Delsarte–Yudin bounds for 78 particles on the sphere S³ with the Riesz repulsion 1/r⁶

N = 78 classical particles lie on the unit sphere in ℝ⁴, and r is the chord between two. The energy E sums 1/r⁶ over all 3003 pairs, and E₀ is its minimum.

Bounds are rounded outwards (lower ones down, upper ones up). Gaps come from the printed bounds, and shares of the gap are rounded so that they add up.

With t = x·y = 1 − r²/2, a pair has f(t) = 1/(2 − 2t)³. The zonal polynomials of S³ are P₁ = t, P₂ = (4t² − 1)/3, P₃ = 2t³ − t, P₄ = (16t⁴ − 12t² + 1)/5, P₅ = (16t⁵ − 16t³ + 3t)/3, P₆ = (64t⁶ − 80t⁴ + 24t² − 1)/7, … By the addition theorem, each structure factor S_k = 1 + (1/39) Σ_pairs P_k(t) is a sum of squares. For h = Σ c_k P_k,
E = 3042 c₀ − 39 h(1) + Σ_pairs (f − h) + 39 Σ_(k≥1) c_k S_k,
so E₀ ≥ 3042 c₀ − 39 h(1) if h ≤ f and c₁, c₂, … ≥ 0.

Where should h touch f? The uniform moments are ⟨t^j⟩ = 0, 1/4, 0, 1/8, 0, 5/64, 0, 7/128, 0, … If S₁ to S_m vanished, a particle's 77 partners would have Σ t^j = 78⟨t^j⟩ − 1 = −1, 37/2, −1, 35/4, −1, 163/32, −1, 209/64, −1, … up to j = m. Rule m, the Gauss or Radau quadrature for these sums, puts w partners at each root t of a polynomial. As f's derivatives are nonnegative, its Hermite interpolant there is an h ≤ f. Each has c_k ≥ 0, and proves E₀ ≥ 39 Σ w f. The last column is the rule's own 1 + Σ w P_(m+1)(t), which no real configuration can make negative. All entries are calculated from the unrounded t and w.
m | polynomial | t (w) | f(t) | lower bound | S_(m+1)
1 | 77t + 1 | −0.013 (77) | 0.1203 | 361 | −25
2 | (t + 1)(152t − 35) | −1 (15.22), 0.230 (61.78) | 0.01563, 0.2741 | 669 | −27
3 | 146t² + 6t − 35 | −0.511 (37.91), 0.470 (39.09) | 0.03626, 0.8373 | 1330 | −14
4 | (t + 1)(210t² − 58t − 35) | −1 (5.36), −0.293 (42.25), 0.569 (29.4) | 0.01563, 0.05784, 1.562 | 1889 | −14
5 | 64t³ + 6t² − 30t − 1 | −0.717 (18.57), −0.033 (37.76), 0.657 (20.67) | 0.02469, 0.1133, 3.084 | 2671 | −8.4
6 | (t + 1)(464t³ − 114t² − 174t + 19) | −1 (2.43), −0.558 (24.48), 0.105 (33.54), 0.699 (16.55) | 0.01563, 0.03306, 0.1744, 4.565 | 3208 | −8.0
7 | 384t⁴ + 80t³ − 258t² − 30t + 19 | −0.821 (9.8), −0.352 (26.15), 0.234 (27.7), 0.731 (13.36) | 0.02069, 0.05058, 0.2784, 6.399 | 3694 | −4.2
8 | (t + 1)(1520t⁴ − 128t³ − 912t² + 48t + 57) | −1 (1.2), −0.715 (13.78), −0.239 (25.55), 0.295 (24.38), 0.743 (12.08) | 0.01563, 0.02480, 0.06566, 0.3568, 7.371 | 3891 | −2.0
9 | 368t⁵ + 240t⁴ − 272t³ − 144t² + 33t + 9 | −0.908 (3.91), −0.624 (14.52), −0.183 (23.95), 0.316 (22.89), 0.746 (11.73) | 0.01801, 0.02918, 0.07550, 0.3910, 7.652 | 3939 | 4.0
At m = 10, the rule has a root outside (−1, 1). Rule 9 has S₁₁ = 7.1, S₁₂ = −2.9, S₁₃ = −2.3, S₁₄ = 2.2, S₁₅ = 0.31.

For an explicit h of degree 5, round the nodes to −0.7, −0.7, 0, 0, 0.7, 0.7 (doubled where h is tangent). Calculated unrounded and shown to 4 decimals, f's divided differences are
order 0: 0.0254, 0.0254, 0.125, 0.125, 4.6296, 4.6296
order 1: 0.0449, 0.1422, 0.375, 6.4352, 46.2963
order 2: 0.139, 0.3325, 8.6574, 56.9444
order 3: 0.2764, 5.9463, 68.9815
order 4: 4.0499, 45.0251
order 5: 29.268
h = 0.0254 + 0.0449(t + 0.7) + 0.139(t + 0.7)² + 0.2764(t + 0.7)²t + 4.0499(t + 0.7)²t² + 29.268(t + 0.7)²t²(t − 0.7)
= 0.125 + 0.375t − 7.5284t² − 8.395t³ + 24.5375t⁴ + 29.268t⁵
= 1.3101 + 5.3238 P₁ + 8.156 P₂ + 10.4365 P₃ + 7.668 P₄ + 5.4877 P₅.
Here f − h = (t + 0.7)²t²(t − 0.7)² f⁽⁶⁾(ξ)/720 ≥ 0, h(1) = 38.3821 and E₀ ≥ 2488.

Rule 9 violates S₁₂ ≥ 0. Linear programs go further, with h ≤ f proved in interval arithmetic.
degree | k > 9 held at S_k ≈ 0 | nearest shells t (w) with w ≥ 0.01, uncertified | lower bound | next S_k ≤ −0.002 (k ≤ 28) | seconds
12 | 12 | −0.17 (23.14), 0.319 (22.62), 0.747 (11.69) | 3944 | S₁₃ = −4.8 | 0.09
13 | 12, 13 | −0.085 (16.2), 0.331 (21.38), 0.748 (11.58) | 3955.9 | S₁₄ = −3.1 | 0.09
14 | 12, 13, 14 | 0.03 (11.2), 0.345 (19.45), 0.748 (11.47) | 3965.6 | S₁₅ = −2.4 | 0.1
15 | 12, 13, 14, 15 | 0.124 (10.88), 0.362 (16.72), 0.749 (11.39) | 3972.6 | S₁₆ = −0.33 | 0.07
28 | 12, 13, 14, 15, 19, 23, 24 | 0.145 (10.8), 0.366 (16), 0.749 (11.37) | 3973.6 | – | 0.1

The best of 1000 numerical descents has, numerically, 4 kinds of site (40 + 24 + 12 + 2), with t from −1 to 0.780. Its verified energy gives 3973.6 ≤ E₀ ≤ 4044.7. Relative to the upper bound, the gap is 91% at degree 1, 83% at 2, 67% at 3, 53% at 4, 34% at 5, 21% at 6, 8.7% at 7, 3.8% at 8, 2.6% at 9, 2.5% at 12, 2.2% at 13, 2.0% at 14, 1.8% at 15 and 1.8% at 28.

Of the remaining gap of 71.1, Σ (f − h) supplies 58.2% (all shares are uncertified, and from unrounded values). Here the trial's pairs are assigned to the relaxed optimum's nearest shell in t, for the first 7 of 9:
r | partners, relaxed | partners, trial | share of gap
0.708 | 11.4 | 10.97 | 35.4%
1.126 | 16.0 | 17.18 | 20.5%
1.307 | 10.8 | 9.54 | 0.1%
1.508 | 3.38 | 10.15 | under 0.1%
1.577 | 17.3 | 11.79 | 0.1%
1.730 | 5.49 | 5.38 | 0.1%
1.829 | 5.47 | 0.62 | under 0.1%
The S_k supply 41.8%, with 7.6% from those that the next table leaves out. Forbidding P_k at degree 28 adds the last column to the relative gap. A 0 means zero within the solvers' tolerance.
k | c_k | relaxed S_k | trial S_k | share of gap | loss
1 | 9.18 | 0 | 0 | 0% | 96%
2 | 15.9 | 0 | 1.2×10⁻⁵ | under 0.1% | 86%
7 | 7.59 | 0 | 0 | 0% | 17%
8 | 3.40 | 0 | 0.054 | 10.1% | 4.8%
9 | 0.901 | 0 | 0 | 0% | 0.67%
10 | 0 | 5.8 | 6.7 | 0% | 0
11 | 0 | 2.3 | 0 | 0% | 0
12 | 0.279 | 0 | 1.2 | 18.4% | 0.48%
14 | 0.287 | 0 | 0.36 | 5.7% | 0.42%

No slack term can exceed the gap, so a ground state has every r ≥ 0.45 (by interval bounds on the last f − h; the trial's least is 0.664) and S₁ ≤ 71.1/(39c₁) ≤ 0.20, or |Σx| ≤ 4.0.